Which operators carry a lower bound: one C=N bond and one C–H σ bond of isoxazole with its C2–H7 bond stretched to 1.25 Å

Isoxazole (C₃H₃NO, SMILES c1cnoc1, with its heavy atoms numbered from the left), with its C2–H7 bond stretched from 1.07 to 1.25 Å. Bond lengths in Å: C2–N 1.30. We keep 6 electrons in 6 atom-centred combinations of RHF/6-31G orbitals, and freeze the other 30. They are 1 = sp(C2→N), 2 = sp(N→C2), 3 = sp(C2→H7), 4 = s(H7), 5 = p(C2), 6 = p(N).

Let a_p and b_p remove an up and a down electron from orbital p, and E_pq = a_p†a_q + b_p†b_q. Then H = Σ h_pq E_pq + ½ Σ (pq|rs) (E_pq E_rs − δ_qr E_ps) is defined by these rounded integrals, with h_pq = h_qp and (pq|rs) = (qp|rs) = (rs|pq). Any others are set to zero. That can drop small repulsion integrals, apart from their mean field, which we add to h. With that and the rounding, this H is only a model of the active space. Energies are in millihartree.
h11 = −2931, h22 = −3109, h33 = −2815, h44 = −1997, h55 = −2482, h66 = −2502, h12 = −686, h13 = −132, h14 = −47, h23 = 17, h24 = −41, h34 = −299, h56 = −158
(11|11) = 808, (11|22) = 571, (11|33) = 637, (11|44) = 341, (11|55) = 587, (11|66) = 422, (22|22) = 1001, (22|33) = 404, (22|44) = 255, (22|55) = 403, (22|66) = 707, (33|33) = 795, (33|44) = 461, (33|55) = 576, (33|66) = 322, (44|44) = 778, (44|55) = 333, (44|66) = 223, (55|55) = 558, (55|66) = 335, (66|66) = 675
(12|12) = 16, (13|13) = 60, (14|14) = 5, (15|15) = 65, (16|16) = 4, (23|23) = 8, (25|25) = 2, (26|26) = 81, (34|34) = 12, (35|35) = 65, (36|36) = 2, (45|45) = 3, (56|56) = 5
(11|12) = 32, (11|13) = 15, (11|14) = 22, (11|24) = −2, (11|34) = −25, (22|12) = 22, (22|13) = 15, (22|14) = 16, (22|23) = −46, (22|24) = −4, (22|34) = −10, (22|56) = −3, (33|12) = −2, (33|13) = 18, (33|14) = 4, (33|23) = 26, (33|34) = −6, (33|56) = −11, (44|12) = −2, (44|13) = 13, (44|14) = −21, (44|23) = 15, (44|34) = 9, (44|56) = −2, (55|12) = 7, (55|13) = 7, (55|14) = 12, (55|23) = 9, (55|34) = −13, (55|56) = −6, (66|12) = 2, (66|13) = 12, (66|14) = 11, (66|23) = −30, (66|24) = −3, (66|34) = −5, (66|56) = −7
(12|13) = 5, (12|14) = 2, (12|23) = −3, (12|56) = 5, (13|14) = −6, (13|23) = −4, (13|34) = 3, (13|56) = 3, (14|34) = −2, (15|16) = 9, (15|25) = 4, (15|26) = 21, (15|35) = 33, (15|36) = −3, (15|45) = 3, (16|25) = 2, (16|26) = 7, (16|35) = 4, (25|26) = 5, (25|35) = 4, (26|35) = 8, (26|36) = −7, (26|45) = 2, (35|36) = −4, (35|45) = 2

E₀ is the lowest energy of this finite-basis H for 6 electrons with total spin 0. ⟨H⟩ is linear in the moments γ_pq = ⟨E_pq⟩ and Γ(pq|rs) = ⟨E_pq E_rs⟩ − δ_qr γ_ps, the spin-free one- and two-electron reduced density matrices (RDMs). As H is real, we can take the state to be real, with γ_pq = γ_qp and Γ(pq|rs) = Γ(rs|pq) = Γ(qp|sr). Minimizing ⟨H⟩ over all values of the moments that meet a chosen set of necessary conditions is a semidefinite program, and gives a lower bound (the variational 2-RDM method, or bootstrap).

Our operators are the excitations E_pq, the triplet excitations M_pq = √6 b_p†a_q, the singlet pairs S_pq = b_q a_p + b_p a_q, the triplet pairs T_pq = √6 a_q a_p, the hole pairs S† and T†, and c_p = √2 a_p and c†. The square roots only clear fractions. Averaging a state over all directions of its spin leaves γ and Γ unchanged, so we always do so, for trial states too. Then γ and Γ determine the averages of our operators' products. Normal ordering gives
⟨E_pq†E_rs⟩ = δ_pr γ_qs + Γ(qp|rs)
⟨M_pq†M_rs⟩ = 3δ_pr γ_qs − Γ(qp|rs) − 2Γ(qs|rp)
⟨S_pq†S_rs⟩ = Γ(pr|qs) + Γ(ps|qr)
For holes, add 2δ_pq w_rs + 2δ_rs w_pq − δ_ps w_rq − δ_rq w_ps to each Γ(pq|rs), where w = δ − γ.

The N-representability conditions that we impose are:
- Sum rules, two for the number of electrons and one for the total spin: R = Σ γ_pp − 6, R_pq = Σ_r Γ(pq|rr) − 5γ_pq and V_pq = Σ_r Γ(pr|rq) + γ_pq are zero.
- Box bounds: 0 ≤ γ_pp ≤ 2, 0 ≤ Γ(pp|qq) ≤ 4, and any other γ is within ±1 and Γ within ±2.
- ⟨A†A⟩ ≥ 0 for each single operator A above.
- The square O†O has ⟨O†O⟩ ≥ 0 for every real combination O of the operators in a chosen basis, so that their moment matrix ⟨A†B⟩ is positive semidefinite. It has a block for each type of operator, and the constant 1 counts as type E. Complete blocks give the P (S, T), Q (S†, T†) and G (E, M) conditions.

This H is small enough to diagonalize, so we do that first. To make a trial state, we take the main kets of the exact lowest state, and optimize and round their amplitudes. This trial state, which we don't normalize, gives an upper bound. In its kets, pq creates the singlet pair a_p†b_q† + a_q†b_p†, and pp creates a_p†b_p†.
ψ = 50|22 34 56⟩ + 47|22 33 56⟩ + 46|12 34 56⟩ + 44|12 33 56⟩ + 42|12 33 66⟩ + 42|12 34 66⟩ + 38|11 34 66⟩ + 37|22 33 66⟩ + 36|11 33 66⟩ + 36|22 34 66⟩ + 35|11 34 56⟩ + 34|22 34 55⟩ + 32|12 44 56⟩ + 31|22 33 55⟩ + 31|22 44 56⟩ + 30|11 33 56⟩ + 26|12 34 55⟩ + 26|12 44 66⟩ + 25|11 44 66⟩ + 24|11 44 56⟩ + 23|22 44 55⟩ + 22|12 33 55⟩ + 21|22 44 66⟩ + 19|12 44 55⟩ + 15|11 34 55⟩ + 13|11 33 55⟩ + 12|11 44 55⟩ + 4|16 23 45⟩ − 3|14 26 35⟩ + 3|15 26 33⟩ + 3|22 35 46⟩ − 2|11 22 34⟩ + 2|11 35 46⟩ + 2|15 26 44⟩ − |12 55 66⟩ − |13 22 66⟩
Its energy is U ≈ −11400.328, and its correlation energy, counted from the determinant of its most occupied natural orbitals, is 71. The orbitals hold 0.87, 1.13, 1.13, 0.87, 0.85 and 1.15 electrons. By the gap we mean U minus the lower bound, and by a gain or loss a rise or fall of the lower bound. We also use E₀ to judge our progress and decide when to stop.

We start with all 157 operators in the basis. The bound is then −11407.99, and the gap is 7.66. Adding the T1 and T2 conditions as well, ⟨O†O + OO†⟩ ≥ 0 for every cubic O, would leave 2.581. The question is which of our operators the bound needs, if we let the gap grow to a limit of about 21.4. Choices are made before rounding, and ties or very near ties are broken arbitrarily. Gains, losses and computed bounds follow from the rounded gaps, so a very small gain or loss shows as zero. Moments, matrix entries, weights and other diagnostics are each rounded from unrounded values, so they can disagree in the last digits, or show as zero when small. Numbers are computed in floating point unless they are called proved. Proved bounds are rounded outwards, and the windows between them come from the printed numbers, as do percentages. By the minimizer we mean the optimal moments, taken near their analytic centre if they aren't unique.

Leaving aside the smallest blocks:
block | operators | gap without it | gap with no other block
E | 37 | 175.8 | 100.1
M | 36 | 15.50 | 350
S | 21 | 10.03 | 1966
S† | 21 | 10.45 | 1757
T | 15 | 7.68 | 3686
T† | 15 | 8.02 | 3721

The dual solution is a certificate: it writes ⟨H⟩ as the bound plus nonnegative terms, such as weighted squares. A term's slack is its value in ψ, so the slacks add up to the gap and show where the bound, or ψ, falls short. In a tight certificate, an operator's square can therefore have a large weight only if the operator nearly annihilates ψ. A certificate's split into squares isn't unique, so squares that we quote in different places can come from different splits.

These are some of the certificate's main squares:
weight | operator | slack
530 | E44 + 0.62 E33 + 0.46 E55 − 2.34 + … | 0.5
416 | E11 + 0.5 E55 + 0.45 E21 − 1.86 + … | 0.7
224 | E22 − 0.54 E21 + 0.39 E12 − 1.23 + … | 0.4
170 | E33 + 0.46 E55 − 0.45 E34 − 1.35 + … | 0.5
120 | E51 + 0.47 E62 − 0.42 E26 − 0.42 E52 + … | 0.5
112 | M33 + 0.56 M44 + 0.38 M55 + 0.31 M66 + … | 0.5
82 | E62 − 0.77 E61 − 0.55 E25 − 0.54 E15 + … | 0.5
68 | M11 + 0.66 M21 − 0.51 M12 + 0.45 M55 + … | 0.2
36 | M44 − 0.67 M43 + 0.57 M34 + 0.35 M55 + … | 0.2
The sum E33 + E44 counts the electrons in sp(C2→H7) and s(H7) together, and that number fluctuates much less than its parts: its variance is 0.0001 in ψ, against 0.38 for E44 alone.
The operator E22 − 1.1 E21 takes an electron from the antibonding combination of sp(N→C2) and sp(C2→N), φ2 − 1.1φ1 (where φ_p is orbital p), which holds only 0.016 electrons. So its square averages to only 0.047 in ψ, against 1.7 for E22 alone.
The operator E33 − 1.1 E34 takes an electron from the antibonding combination of sp(C2→H7) and s(H7), φ3 − 1.1φ4, which holds only 0.03 electrons. So its square averages to only 0.082 in ψ, against 1.7 for E33 alone.

Losses from leaving out sum rules instead: the R_pp → 0.00; the other R_pq → 0.00; the spin rules → 0.19; all but R → 0.25.

We first remove the whole of blocks T, c and c†, which leaves a gap of 7.68. We then try removing each operator in turn, and drop E66, M15, M16, M22, M25, M26, M35, M36, M45, M46, M51, M52, M53, M54, M61, M62, M63, M64, S15, S16, S25, S26, S35, S36, S45, S46, S24†, S35†, S36†, S45†, S46†, T15†, T16†, T25†, T26†, T35†, T36†, T45† and T46†, which add little. That leaves a gap of 7.78. From here we remove one operator at a time. Removing an operator is like adding an infinite ε to its diagonal entry in the moment matrix. As ε grows, the bound falls at the rate Z, the operator's diagonal entry in the certificate's Gram matrix. But Z shrinks as other operators take over, at first over the range r = −Z/(dZ/dε). So Zr is a rough guide to the loss. It is usually too low, and far too low if the others can't take over fully. One extra solve gives Z and r for every operator, from the interior-point solver's Hessian on the central path at a barrier weight of gap/200. The first time, we try every removal by solving again. After that we try the four with the least Zr, five at random, and those that lost least when last tried. We take the one that loses least, and the tables show it with a random sample of the others that we tried.

Next we remove these, with the gap after each: S13 → 7.79; S23 → 7.79; S23† → 7.80; T13† → 7.82; T23† → 7.84; M32 → 7.86; T24† → 7.90; T14† → 7.92.

With 83 operators left, the gap is 7.92. We try 10 removals, and show 8.
operator | Z | r | Zr | loss
E36 | 10 | 0.032 | 0.32 | 0.63
E44 | 437 | 0.0038 | 1.7 | 22.9
E53 | 25 | 0.015 | 0.38 | 1.92
E55 | 301 | 0.15 | 45 | 270.2
M13 | 1.8 | 0.040 | 0.072 | 0.06
M31 | 0.81 | 0.068 | 0.055 | 0.05
S14† | 2.2 | 0.036 | 0.079 | 0.06
S33† | 40 | 0.0073 | 0.29 | 0.73
We remove M31, which moves an electron from sp(C2→N) to sp(C2→H7) and flips its spin.

Next we remove these, with the gap after each: M23 → 8.02; M13 → 8.06; S14 → 8.15; S24 → 8.22.

With 78 operators left, the gap is 8.22. We try 13 removals, and show 6.
operator | Z | r | Zr | loss
M24 | 2.0 | 0.057 | 0.11 | 0.37
M55 | 31 | 0.0081 | 0.25 | 0.32
S22 | 10 | 0.024 | 0.24 | 0.45
S13† | 4.7 | 0.032 | 0.15 | 0.24
S14† | 2.9 | 0.043 | 0.12 | 0.19
S25† | 7.6 | 0.016 | 0.12 | 0.27
We remove S14†, which puts a singlet pair into sp(C2→N) and s(H7).
The new minimizer has Γ(33|33) = 0.526 (0.532 in ψ) and Γ(14|44) = 0.010 (0.000 in ψ; coefficient −42 in ⟨H⟩, counting every term with this moment). For A = S33†, B = S44†, C = S13† and D = S14†,
⟨A†A⟩ = 4 − 4γ33 + 2Γ(33|33) = 0.5181
⟨A†B⟩ = 2Γ(34|34) = 0.7357, ⟨B†B⟩ = 4 − 4γ44 + 2Γ(44|44) = 1.0501
⟨A†C⟩ = −2γ13 + 2Γ(13|33) = −0.0070, ⟨B†C⟩ = 2Γ(14|34) = 0.0088, ⟨C†C⟩ = 2 − γ11 − γ33 + Γ(11|33) + Γ(13|31) = 0.464
⟨A†D⟩ = 2Γ(13|43) = 0.0099, ⟨B†D⟩ = −2γ14 + 2Γ(14|44) = 0.0136, ⟨C†D⟩ = −γ34 + Γ(11|34) + Γ(13|41) = −0.5363, ⟨D†D⟩ = 2 − γ11 − γ44 + Γ(11|44) + Γ(14|41) = 0.664
So O = A − 0.7B + 0.4C + 0.3D has ⟨O†O⟩ = −0.0023, against 0.011 in ψ.

Next we remove S44†, which leaves a gap of 8.54.

With 76 operators left, the gap is 8.54. We try 9 removals, and show 7.
operator | Z | r | Zr | loss
E44 | 517 | 0.017 | 8.8 | 74.9
M14 | 1.5 | 0.061 | 0.092 | 0.22
M21 | 33 | 0.031 | 1.0 | 2.35
M41 | 1.5 | 0.059 | 0.089 | 0.17
S44 | 18 | 0.0051 | 0.092 | 0.32
S55 | 12 | 0.029 | 0.35 | 1.62
S13† | 0.37 | 0.42 | 0.16 | 0.21
We remove M41, which moves an electron from sp(C2→N) to s(H7) and flips its spin. That makes the constant matter more: its loss rises from 22.1 to 28.8.

With 75 operators left, the gap is 8.71. We try 10 removals, and show 7.
operator | Z | r | Zr | loss
E26 | 63 | 0.010 | 0.63 | 1.47
E64 | 10 | 0.011 | 0.11 | 0.41
M14 | 1.5 | 0.051 | 0.077 | 0.07
M24 | 1.7 | 0.041 | 0.070 | 0.08
S13† | 0.33 | 0.43 | 0.14 | 0.17
S26† | 15 | 0.017 | 0.26 | 0.67
T56† | 43 | 0.024 | 1.0 | 1.37
We remove M14, which moves an electron from s(H7) to sp(C2→N) and flips its spin.
The new minimizer has Γ(23|34) = −0.008 (0.001 in ψ; coefficient 0 in ⟨H⟩) and Γ(13|34) = −0.009 (−0.001 in ψ; coefficient 6 in ⟨H⟩). For A = M43, B = M33, C = M24 and D = M14,
⟨A†A⟩ = 3γ33 − 2Γ(33|44) − Γ(34|43) = 1.5719
⟨A†B⟩ = −3Γ(33|34) = −1.6895, ⟨B†B⟩ = 3γ33 − 3Γ(33|33) = 1.8254
⟨A†C⟩ = −3Γ(24|34) = −0.0180, ⟨B†C⟩ = −2Γ(23|34) − Γ(24|33) = 0.0156, ⟨C†C⟩ = 3γ44 − 2Γ(22|44) − Γ(24|42) = 1.170
⟨A†D⟩ = −3Γ(14|34) = 0.0118, ⟨B†D⟩ = −2Γ(13|34) − Γ(14|33) = 0.0232, ⟨C†D⟩ = −2Γ(12|44) − Γ(14|42) = −1.270, ⟨D†D⟩ = 3γ44 − 2Γ(11|44) − Γ(14|41) = 1.435
So O = A + 0.93B − 0.5C − 0.48D has ⟨O†O⟩ = −0.0068, against 0.023 in ψ.

Next we remove these, with the gap after each: M24 → 8.82; M42 → 8.99; S44 → 9.21.

With 71 operators left, the gap is 9.21. We try 14 removals, and show 6.
operator | Z | r | Zr | loss
1 | 4617 | 0.0016 | 7.4 | 35.3
E14 | 13 | 0.026 | 0.34 | 15.48
E53 | 28 | 0.021 | 0.59 | 4.73
M55 | 34 | 0.0082 | 0.28 | 0.38
S16† | 8.8 | 0.018 | 0.16 | 0.41
S25† | 7.6 | 0.017 | 0.13 | 0.29
We remove S25†, which puts a singlet pair into sp(N→C2) and p(C2).
The new minimizer has Γ(12|56) = 0.786 (0.819 in ψ; coefficient 10 in ⟨H⟩) and Γ(22|56) = 1.048 (1.063 in ψ; coefficient −6 in ⟨H⟩). For A = S26†, B = S15†, C = S25† and D = S16†,
⟨A†A⟩ = 2 − γ22 − γ66 + Γ(22|66) + Γ(26|62) = 0.296
⟨A†B⟩ = Γ(12|56) + Γ(16|52) = 0.360, ⟨B†B⟩ = 2 − γ11 − γ55 + Γ(11|55) + Γ(15|51) = 0.578
⟨A†C⟩ = −γ56 + Γ(22|56) + Γ(25|62) = −0.394, ⟨B†C⟩ = −γ12 + Γ(12|55) + Γ(15|52) = −0.574, ⟨C†C⟩ = 2 − γ22 − γ55 + Γ(22|55) + Γ(25|52) = 0.578
⟨A†D⟩ = −γ12 + Γ(12|66) + Γ(16|62) = −0.401, ⟨B†D⟩ = −γ56 + Γ(11|56) + Γ(15|61) = −0.533, ⟨C†D⟩ = Γ(12|65) + Γ(15|62) = 0.522, ⟨D†D⟩ = 2 − γ11 − γ66 + Γ(11|66) + Γ(16|61) = 0.557
So O = A + 0.9B + 0.9C + 0.7D has ⟨O†O⟩ = −0.061, against 0.0019 in ψ.

With 70 operators left, the gap is 9.50. We try 11 removals, and show 7.
operator | Z | r | Zr | loss
E22 | 214 | 0.0058 | 1.2 | 35.1
E25 | 47 | 0.041 | 1.9 | 4.78
E63 | 5.1 | 0.034 | 0.17 | 0.87
S22 | 8.9 | 0.026 | 0.23 | 0.28
S66 | 4.5 | 0.044 | 0.20 | 0.40
S13† | 0.43 | 0.47 | 0.20 | 0.28
T34† | 14 | 0.0084 | 0.12 | 0.41
We remove S22, which takes a singlet pair from sp(N→C2).
The new minimizer has Γ(12|12) = 0.416 (0.421 in ψ; coefficient 16 in ⟨H⟩) and Γ(16|26) = 0.017 (0.004 in ψ; coefficient 14 in ⟨H⟩). For A = S12, B = S11, C = S22 and D = S66,
⟨A†A⟩ = Γ(11|22) + Γ(12|21) = 1.0955
⟨A†B⟩ = 2Γ(11|12) = 0.8313, ⟨B†B⟩ = 2Γ(11|11) = 0.6428
⟨A†C⟩ = 2Γ(12|22) = 1.1170, ⟨B†C⟩ = 2Γ(12|12) = 0.8312, ⟨C†C⟩ = 2Γ(22|22) = 1.161
⟨A†D⟩ = 2Γ(16|26) = 0.033, ⟨B†D⟩ = 2Γ(16|16) = −0.038, ⟨C†D⟩ = 2Γ(26|26) = −0.036, ⟨D†D⟩ = 2Γ(66|66) = 1.03
So O = A − 0.7B − 0.49C − 0.07D has ⟨O†O⟩ = −0.0048, against 0.0052 in ψ.

Next we remove these, with the gap after each: S13† → 10.05; M66 → 10.37; T34† → 10.84.

With 66 operators left, the gap is 10.84. We try 11 removals, and show 6.
operator | Z | r | Zr | loss
E13 | 55 | 0.024 | 1.3 | 4.15
E41 | 19 | 0.033 | 0.63 | 16.20
E46 | 14 | 0.0090 | 0.13 | 0.08
E54 | 8.7 | 0.032 | 0.28 | 6.86
E64 | 13 | 0.0085 | 0.11 | 0.22
S15† | 3.1 | 0.085 | 0.26 | 0.50
We remove E46, which moves an electron from p(N) to s(H7).
The new minimizer has Γ(46|64) = −0.552 (−0.526 in ψ; coefficient 0 in ⟨H⟩) and Γ(35|46) = 0.029 (0.002 in ψ; coefficient 0 in ⟨H⟩). For A = E64, B = E53, C = E45 and D = E46,
⟨A†A⟩ = γ44 + Γ(46|64) = 0.314
⟨A†B⟩ = Γ(35|64) = −0.4256, ⟨B†B⟩ = γ33 + Γ(35|53) = 0.597
⟨A†C⟩ = Γ(45|46) = −0.007, ⟨B†C⟩ = Γ(35|45) = −0.021, ⟨C†C⟩ = γ55 + Γ(45|54) = 0.542
⟨A†D⟩ = Γ(46|46) = 0, ⟨B†D⟩ = Γ(35|46) = 0.029, ⟨C†D⟩ = γ56 + Γ(45|64) = 0.537, ⟨D†D⟩ = γ66 + Γ(46|64) = 0.601
So O = A + 0.7B + 0.5C − 0.5D has ⟨O†O⟩ = −0.014, against 0.045 in ψ.

With 65 operators left, the gap is 10.92. We try 12 removals, and show 8.
operator | Z | r | Zr | loss
E14 | 13 | 0.029 | 0.38 | 16.11
E24 | 31 | 0.022 | 0.68 | 6.97
E36 | 4.7 | 0.090 | 0.42 | 2.18
E64 | 15 | 0.028 | 0.42 | 1.17
M44 | 17 | 0.010 | 0.17 | 0.55
S15† | 2.9 | 0.086 | 0.25 | 0.48
S16† | 28 | 0.055 | 1.5 | 0.58
S66† | 10 | 0.028 | 0.28 | 0.88
We remove S15†, which puts a singlet pair into sp(C2→N) and p(C2).
The new minimizer has Γ(12|56) = 0.75 (0.82 in ψ; coefficient 10 in ⟨H⟩). For A = S16†, B = S26† and C = S15†,
⟨A†A⟩ = 2 − γ11 − γ66 + Γ(11|66) + Γ(16|61) = 0.562
⟨A†B⟩ = −γ12 + Γ(12|66) + Γ(16|62) = −0.407, ⟨B†B⟩ = 2 − γ22 − γ66 + Γ(22|66) + Γ(26|62) = 0.294
⟨A†C⟩ = −γ56 + Γ(11|56) + Γ(15|61) = −0.530, ⟨B†C⟩ = Γ(12|56) + Γ(16|52) = 0.332, ⟨C†C⟩ = 2 − γ11 − γ55 + Γ(11|55) + Γ(15|51) = 0.57
So O = A + 0.9B + 0.4C has ⟨O†O⟩ = −0.026, against 0.010 in ψ.

Next we remove these, with the gap after each: S16† → 11.50; S26† → 11.50; M44 → 11.90.

With 61 operators left, the gap is 11.90. We try 11 removals, and show 6.
operator | Z | r | Zr | loss
E35 | 43 | 0.032 | 1.4 | 11.84
E55 | 294 | 0.17 | 50 | 501
M33 | 72 | 0.089 | 6.4 | 20.4
S66 | 5.7 | 0.064 | 0.36 | 0.70
S11† | 14 | 0.034 | 0.48 | 1.13
S22† | 10 | 0.038 | 0.38 | 0.45
We remove S22†, which puts a singlet pair into sp(N→C2).
The new minimizer has Γ(14|23) = 0.030 (0.000 in ψ; coefficient 0 in ⟨H⟩) and Γ(23|24) = 0.011 (0.000 in ψ; coefficient 0 in ⟨H⟩). For A = S33†, B = S22†, C = S34† and D = S12†,
⟨A†A⟩ = 4 − 4γ33 + 2Γ(33|33) = 0.520
⟨A†B⟩ = 2Γ(23|23) = −0.0187, ⟨B†B⟩ = 4 − 4γ22 + 2Γ(22|22) = 0.647
⟨A†C⟩ = −2γ34 + 2Γ(33|34) = −0.789, ⟨B†C⟩ = 2Γ(23|24) = 0.022, ⟨C†C⟩ = 2 − γ33 − γ44 + Γ(33|44) + Γ(34|43) = 1.215
⟨A†D⟩ = 2Γ(13|23) = −0.001, ⟨B†D⟩ = −2γ12 + 2Γ(12|22) = −0.830, ⟨C†D⟩ = Γ(13|24) + Γ(14|23) = 0.054, ⟨D†D⟩ = 2 − γ11 − γ22 + Γ(11|22) + Γ(12|21) = 1.092
So O = A − 0.8B + 0.7C − 0.66D has ⟨O†O⟩ = −0.019, against 0.013 in ψ.

Next we remove these, with the gap after each: T56† → 12.73; T12† → 12.73; S66 → 13.00.

With 57 operators left, the gap is 13.00. We try 12 removals, and show 7.
operator | Z | r | Zr | loss
E32 | 27 | 0.041 | 1.1 | 33.1
E63 | 5.0 | 0.053 | 0.27 | 2.00
E64 | 14 | 0.028 | 0.39 | 0.85
M43 | 43 | 0.055 | 2.4 | 10.48
S33 | 21 | 0.019 | 0.40 | 1.29
S12† | 10 | 0.038 | 0.38 | 1.26
S66† | 7.5 | 0.074 | 0.56 | 1.10
We remove E64, which moves an electron from s(H7) to p(N).
The new minimizer has Γ(46|64) = −0.563 (−0.53 in ψ; coefficient 0 in ⟨H⟩), Γ(35|53) = −0.55 (−0.51 in ψ; coefficient 65 in ⟨H⟩), Γ(35|64) = −0.452 (−0.440 in ψ; coefficient 0 in ⟨H⟩), γ33 = 1.13 and γ44 = 0.865. For O = E64 + 0.7 E53,
⟨O†O⟩ = [γ44 + Γ(46|64)] + 0.49[γ33 + Γ(35|53)] + 1.4Γ(35|64) = 0.302 + 0.284 − 0.633 = −0.047, against 0.028 in ψ.

With 56 operators left, the gap is 13.85. We try 13 removals, and show 9.
operator | Z | r | Zr | loss
E15 | 127 | 0.087 | 11 | 13.35
E36 | 3.4 | 0.082 | 0.28 | 1.89
E45 | 8.9 | 0.053 | 0.47 | 7.26
E63 | 4.1 | 0.059 | 0.24 | 2.24
E65 | 40 | 0.24 | 10 | 24.2
M11 | 111 | 0.27 | 30 | 22.8
M33 | 72 | 0.15 | 11 | 19.9
S34 | 21 | 0.020 | 0.42 | 0.77
S11† | 13 | 0.041 | 0.53 | 1.78
We remove S34, which takes a singlet pair from sp(C2→H7) and s(H7).
The new minimizer has Γ(13|13) = −0.031 (0.000 in ψ; coefficient 60 in ⟨H⟩). For A = S33, B = S11, C = S34 and D = S12,
⟨A†A⟩ = 2Γ(33|33) = 1.049
⟨A†B⟩ = 2Γ(13|13) = −0.062, ⟨B†B⟩ = 2Γ(11|11) = 0.631
⟨A†C⟩ = 2Γ(33|34) = 1.127, ⟨B†C⟩ = 2Γ(13|14) = 0.013, ⟨C†C⟩ = Γ(33|44) + Γ(34|43) = 1.212
⟨A†D⟩ = 2Γ(13|23) = 0.010, ⟨B†D⟩ = 2Γ(11|12) = 0.825, ⟨C†D⟩ = Γ(13|24) + Γ(14|23) = 0.068, ⟨D†D⟩ = Γ(11|22) + Γ(12|21) = 1.11
So O = A + 0.9B − 0.9C − 0.6D has ⟨O†O⟩ = −0.049, against 0.021 in ψ.

With 55 operators left, the gap is 14.62. We try 11 removals, and show 8.
operator | Z | r | Zr | loss
E36 | 3.8 | 0.091 | 0.35 | 2.46
E41 | 26 | 0.059 | 1.5 | 17.1
E52 | 44 | 0.18 | 7.9 | 10.36
M55 | 10 | 0.23 | 2.3 | 3.85
M65 | 10 | 0.11 | 1.1 | 3.84
S12 | 11 | 0.031 | 0.34 | 0.71
S33 | 0.59 | 0.65 | 0.38 | 0.48
S56 | 7.6 | 0.12 | 0.91 | 0.86
We remove S33, which takes a singlet pair from sp(C2→H7). That makes S33† matter more: its loss rises from 3.15 to 6.13.

Next we remove these, with the gap after each: S12 → 15.57; S11 → 15.70.

With 52 operators left, the gap is 15.70. We try 11 removals, and show 6.
operator | Z | r | Zr | loss
E32 | 33 | 0.067 | 2.2 | 36.4
M12 | 31 | 0.22 | 6.8 | 12.28
M65 | 14 | 0.079 | 1.1 | 4.32
S55 | 14 | 0.020 | 0.28 | 0.04
S56 | 4.8 | 0.055 | 0.26 | 0.04
S12† | 13 | 0.036 | 0.47 | 2.10
We remove S55, which takes a singlet pair from p(C2).

Next we remove these, with the gap after each: S56 → 15.74; S66† → 17.36.

With 49 operators left, the gap is 17.36. We try 9 removals, and show 8.
operator | Z | r | Zr | loss
E36 | 4.7 | 0.15 | 0.71 | 7.78
E63 | 4.9 | 0.10 | 0.49 | 7.34
E65 | 34 | 0.20 | 6.8 | 26.0
M56 | 5.1 | 0.42 | 2.1 | 7.70
S11† | 19 | 0.041 | 0.78 | 2.96
S12† | 15 | 0.031 | 0.47 | 1.76
S34† | 32 | 0.10 | 3.2 | 4.12
S56† | 9.0 | 0.070 | 0.63 | 0.67
We remove S56†, which puts a singlet pair into p(C2) and p(N).

Next we remove these, with the gap after each: S12† → 19.45; S11† → 21.09.

Every removal that we try now would take the gap past our limit, so we stop. A check of all the removals shows that the cheapest, of S33†, would raise it to 24.71. We end with these 46 operators, for which the bound is −11421.42 and the gap is 21.09:
Block E: all but E46, E64 and E66
Block M: M11, M12, M21, M33, M34, M43, M55, M56, M65
Block S†: S33†, S34†, S55†

Losses don't add. Two operators that can stand in for each other lose more together than the sum, and two that need each other lose less. We try a random 40 of the 792 pairs that share an orbital or a block. These are the three that lose most relative to the sum, the two that lose least, and three more at random:
A | B | without A | without B | without both
E12 | M11 | 57.2 | 25.3 | 171.5
E13 | E41 | 128.9 | 17.6 | 154.9
E31 | E34 | 130.9 | 66.3 | 215.4
E35 | E53 | 26.8 | 19.8 | 295
E45 | E63 | 8.26 | 6.89 | 13.9
E56 | M65 | 26.7 | 17.9 | 105.8
M33 | M34 | 19.9 | 12.2 | 21.9
M43 | M65 | 14.2 | 17.9 | 34.9

The sum-of-squares certificate for the conditions that we chose, rounded to rational numbers and verified in exact arithmetic, proves E₀ ≥ −11421.42. These are some of its main squares:
weight | operator | slack
707 | E11 + 0.43 E33 + 0.38 E21 − 2.23 + … | 1.0
453 | E44 + 0.52 E33 + 0.29 E55 − 1.6 + … | 0.8
194 | E33 + 0.45 E55 − 0.41 E34 − 1.15 + … | 0.7
179 | E22 + 0.43 E12 − 0.41 E21 − 0.95 + … | 0.4
109 | M11 + 0.65 M21 − 0.53 M12 + 0.27 M55 + … | 0.4
68 | M33 + 0.85 M43 − 0.31 M34 − 0.17 M55 + … | 0.7
The sum E33 + E44 counts the electrons in sp(C2→H7) and s(H7) together, and that number fluctuates much less than its parts: its variance is 0.0001 in ψ, against 0.38 for E33 alone.

With the trial state, we have proved −11421.42 ≤ E₀ ≤ −11400.32, a window of 21.10, or 30% of ψ's correlation energy. Our earlier diagonalization gave E₀ ≈ −11402.79, so the lower bound is off by 18.63 and the upper by 2.47.